Bounds on the addition energy of a 12-site piece of the triangular lattice in the Hubbard model

The sites, with one orbital each, lie on a triangular grid:

   1
 2   3   4   5
       6   7   8   9
        10      11
          12

The 18 nearest-neighbour bonds are 1–2–3–4–5, 6–7–8–9, 1–3, 3–6, 4–6, 4–7, 5–7, 5–8, 6–10, 7–10, 8–11, 9–11 and 10–12. The Hamiltonian is H = −t Σ hᵢⱼ + U Σ nᵢ↑nᵢ↓, where hᵢⱼ = Σσ (c†ᵢσ cⱼσ + h.c.) hops along a bond. Here t = −1 and U = 4, so energies are in units of |t|.

E(N) is the lowest energy of this finite lattice model with N electrons and any spin. We bound Δ = E(12) + E(10) − 2E(11).

Bounds are rounded outwards (lower ones down, upper ones up). Differences and percentages come from the printed numbers.

The one-electron levels are −2.130, −1.787, −1.507, −1.236, −1 (twice), −0.326, 0.319, 1.036, 1.752, 2.292 and 3.587, so 11 free electrons leave an open shell, with three in the two orbitals at −1.

energy | N = 10 | N = 11 | N = 12 | second difference
free electrons | −15.320 | −16.320 | −17.320 | 0.000
least interaction energy | 0 | 0 | 0 | 0
best determinant found (upper bounds) | −8.710 | −7.615 | −6.310 | 0.210
Lanczos vector (upper bounds) | −9.953 | −9.095 | −7.960 | 0.277

The Lanczos vectors have spins 0, 1/2 and 0. To prove Δ > 0, lower bounds on E(10) and E(12) must add up to more than 2×(−9.095) = −18.190. For each N we minimize ⟨H⟩ over moments for which ⟨A†B⟩ is a positive semidefinite matrix and ⟨A†(Σnᵢ − N)⟩ = 0, averaging over the four permutations of the sites that preserve H, and verify the dual solution in interval arithmetic. For N = 11 every multiplet has a member with total Sᶻ = ½, so that is fixed too. Rung 0 draws A and B from 1, cᵢσ, nᵢ, nᵢ↑nᵢ↓, cᵢ↑cᵢ↓ and the spins Sᵢ, and each later rung adds a family, all together with adjoints, spin-rotated images and i ↔ j.

rung | added | most moments | seconds | E(10) ≥ | E(11) ≥ | E(12) ≥ | Δ ≥ | Δ ≤
0 | – | 635 | 0.3 | −15.251 | −16.251 | −16.565 | −13.626 | 14.589
1 | nᵢ↓cᵢ↑ on the 12 sites | 913 | 0.4 | −11.861 | −11.154 | −10.105 | −3.776 | 4.395
2 | Sᶻᵢcⱼ↑ + S⁻ᵢcⱼ↓ on the 18 bonds | 2725 | 8.1 | −10.523 | −9.853 | −8.693 | −1.026 | 1.793

No rung decides the sign of Δ, which the trial states put at 0.277. The last brackets on the three energies are 0.570, 0.758 and 0.733 wide, which makes that on Δ 2.819 wide, or 1018% of the trial states' |Δ|.

Rung 2 gives these bounds when it is told less about the sector.

rung 2 with | E(10) ≥ | E(11) ≥ | E(12) ≥ | Δ ≥ | Δ ≤
no condition on Sᶻ | −10.523 | −9.870 | −8.693 | −1.026 | 1.827
only ⟨Σnᵢ⟩ = N | −10.523 | −9.870 | −8.693 | −1.026 | 1.827

These are some of the last rung's uncertified moments, with the symmetry-averaged trial states' in brackets.

moment | N = 10 | N = 11 | N = 12
⟨n₁⟩ | 0.805 (0.765) | 0.919 (1.044) | 1.009 (1.069)
⟨n₃⟩ | 0.862 (0.892) | 0.939 (0.939) | 1.014 (1.036)
⟨n₄⟩ | 0.832 (0.843) | 0.905 (0.934) | 0.992 (0.955)
⟨n₅⟩ | 0.829 (0.838) | 0.892 (0.865) | 0.984 (0.909)
⟨n₆⟩ | 0.848 (0.854) | 0.910 (0.881) | 1.009 (0.936)
⟨n₇⟩ | 0.861 (0.875) | 0.936 (0.901) | 1.039 (1.009)
⟨n₈⟩ | 0.856 (0.905) | 0.941 (0.978) | 1.015 (1.017)
Σ⟨nᵢ↑nᵢ↓⟩ | 0.636 (0.769) | 0.893 (1.060) | 1.312 (1.467)

Around other electron numbers, rung 2 gives:

N | E(N) ≥ | E(N) ≤ | Δ ≥ | trial Δ | Δ ≤
7 | −10.148 | −9.733 | – | – | –
8 | −10.698 | −10.209 | −0.529 | 0.438 | 1.416
9 | −10.799 | −10.247 | −0.727 | 0.332 | 1.436
10 | −10.523 | −9.953 | −0.746 | 0.564 | 1.704
11 | −9.853 | −9.095 | −1.026 | 0.277 | 1.793
12 | −8.693 | −7.960 | −0.786 | 0.445 | 1.911
13 | −6.853 | −6.380 | −0.448 | 0.650 | 1.596
14 | −4.515 | −4.150 | 0.098 | 0.893 | 1.623
15 | −1.349 | −1.027 | – | – | –